The lowest energy per electron in the attractive Hubbard model on the square lattice with diagonal bonds

Spin-½ electrons move on an infinite two-dimensional lattice. The bond vectors, in the lattice basis, are of two types:
  α (sides): (1,0), (0,1), with t = 1
  β (diagonals): (1,1), (1,−1), with t = −0.2
Each site has eight bonds.

  H = −Σ_bonds t T_ij + Σ_sites U d_i,

with T_ij = Σ_σ (c†_iσ c_jσ + h.c.), n_i = n_i↑ + n_i↓ and d_i = n_i↑ n_i↓. Here U = −4. What is the least x = x_c for which H + xN ≥ 0 at every electron number N? Then −x_c is the infimum of the energy per electron.

Bounds are rounded outwards (lower ones down, upper ones up), and Lanczos's values of Δ up. Percentages come from the printed bounds.

A lower bound on x_c. A pair of energy Δ shows that x_c ≥ −Δ/2. The one-electron band is ε = −2 cos k₁ − 2 cos k₂ + 0.4 cos(k₁ + k₂) + 0.4 cos(k₁ − k₂). Apply c†_i↑ c†_i↓, summed over the cells R with phase exp(ik·R) at k = (0, 0), to the empty lattice. Lanczos's recursion from this state has the diagonal elements −4, 30/13, 30759/25051, ≈1.7767, ≈1.6259 and squared couplings 16.64, 15416/845, ≈17.011, ≈15.477. Numbers marked ≈ are rounded from exact fractions, which the later steps use. Two vectors give Δ = −11/13 − √(1681/169 + 16.64) ≤ −6.0023, and further ones −6.5534, −6.7611 and −6.8378.
A larger basis has every configuration, up to translation, that H reaches in a few steps from a pair within one site. With 121 of them, the lowest Δ is about −6.902 at k = (0, 0), −6.346 at (0, π/2), −5.657 at (0, π), −6.353 at (π/3, π/3), −4.993 at (2π/3, 2π/3), −4.965 at (π, π/2) and −4.162 at (π, π). At k = (0, 0) the proved bounds are:
steps | configurations | x_c is at least
1 | 9 | 3.2938
2 | 25 | 3.4216
3 | 49 | 3.4446
4 | 81 | 3.4498
6 | 169 | 3.4514
9 | 361 | 3.4515
Going on to 625 configurations adds nothing at this precision.
One electron at k = (0, 0) has energy at most −3.2000, so x_c ≥ 3.2, which is no better.

An upper bound. Spread the terms of one cell of H + xN over equivalent places in a cluster operator h, or in several (I, II, …). The whole is then a positive sum of symmetric copies of these, so if the empty state is lowest in each, it is an exact ground state. The table has the least x for which this was proved, with each type of term's total shared equally and with the shares optimized. In equal sharing, each of several clusters counts once for every symmetric copy that it has per cell. Sites are named by position, so 10 is the site at (1,0).
row | sites | bonds | equal weights | optimized | excess over 3.4515 | seconds
(a) | 00 01; 01 10 | 1α; 1β | 9.063 | 5.904 | 71% | <0.1
(b) | 00 01 10 | 2α 1β | 4.713 | 4.073 | 18% | 0.1
(c) | 00 01 10 11 | 4α 2β | 3.994 | 3.994 | 16% | <0.1
(d) | 00 01 02 10 11 | 5α 3β | 4.268 | 3.861 | 12% | 0.4
(e) | 00 01 02 10 11 12 | 7α 4β | 3.972 | 3.823 | 11% | 0.3
(f) | 01 02 10 11 12 20 21 | 8α 6β | 4.229 | 3.746 | 8.5% | 1
(g) | 00 01 02 10 11 12 21 | 8α 6β | 4.315 | 3.740 | 8.4% | 1

Row (a), with sites numbered from 1 as listed, has bonds α 12 in I and β 12 in II. At x = 5.91, take
  h on I = −2 T_12 − 3.333(d_1 + d_2)/2 + 4.923(n_1 + n_2)/2.
  h on II = 0.4 T_12 − 0.667(d_1 + d_2)/2 + 0.987(n_1 + n_2)/2.
With 1, 2, … electrons the lowest levels are all positive: about 0.46, 0.004, 3.72, 6.51 on I; 0.09, 0.003, 0.75, 1.31 on II. So x_c ≤ 5.91. The table's 5.904 has a separate certificate, not shown, with less rounded coefficients.

Row (b) has bonds α 12 13, β 23. At x = 4.08, take
  h = −2(T_12 + T_13)/2 + 0.4 T_23 − 4 d_1 + 3.275 n_1 + 0.805(n_2 + n_3)/2.
The levels are all positive: about 0.003, 0.005, 0.008, 0.01, 2.51, 4.16. So x_c ≤ 4.08. The table's 4.073 has a separate certificate.

Row (d) has bonds α 12 14 23 25 45, β 15 24 35. At x = 3.87, take
  h = −0.67 T_12 − 0.159 T_14 − 0.505 T_23 − 0.642 T_25 − 0.024 T_45 + 0.162 T_15 + 0.055 T_24 + 0.183 T_35 − 0.846 d_1 − 3.183 d_2 − 0.108 d_3 + 0.07 d_4 + 0.067 d_5 + 0.805 n_1 + 2.567 n_2 + 0.251 n_3 + 0.046 n_4 + 0.201 n_5.
The levels are all positive: about 0.007, 0.004, 0.005, 0.03, 0.07, 0.14, 0.53, 0.75, 2.67, 3.74. So x_c ≤ 3.87. The table's 3.861 has a separate certificate.

Row (e) has bonds α 12 14 23 25 36 45 56, β 15 24 26 35. At x = 3.83, take
  h = −1.152(T_12 + T_23 + T_45 + T_56)/4 − 0.235(T_14 + T_36)/2 − 0.613 T_25 + 0.4(T_15 + T_24 + T_26 + T_35)/4 − 1.013(d_1 + d_3 + d_4 + d_6)/4 − 2.987(d_2 + d_5)/2 + 1.219(n_1 + n_3 + n_4 + n_6)/4 + 2.611(n_2 + n_5)/2.
The levels are all positive: about 0.07, 0.003, 0.15, 0.17, 0.35, 0.38, 0.67, 0.86, 1.24, 1.42, 2.80, 3.66. So x_c ≤ 3.83. The table's 3.823 has a separate certificate.

Row (g) is best, and equal weights reach only 3.972. Result: 3.4515 ≤ x_c ≤ 3.74. So no larger complex can lie more than 0.2885 per electron below the best of the trial states. The upper bound comes from row (g), by a separate certificate that is not shown.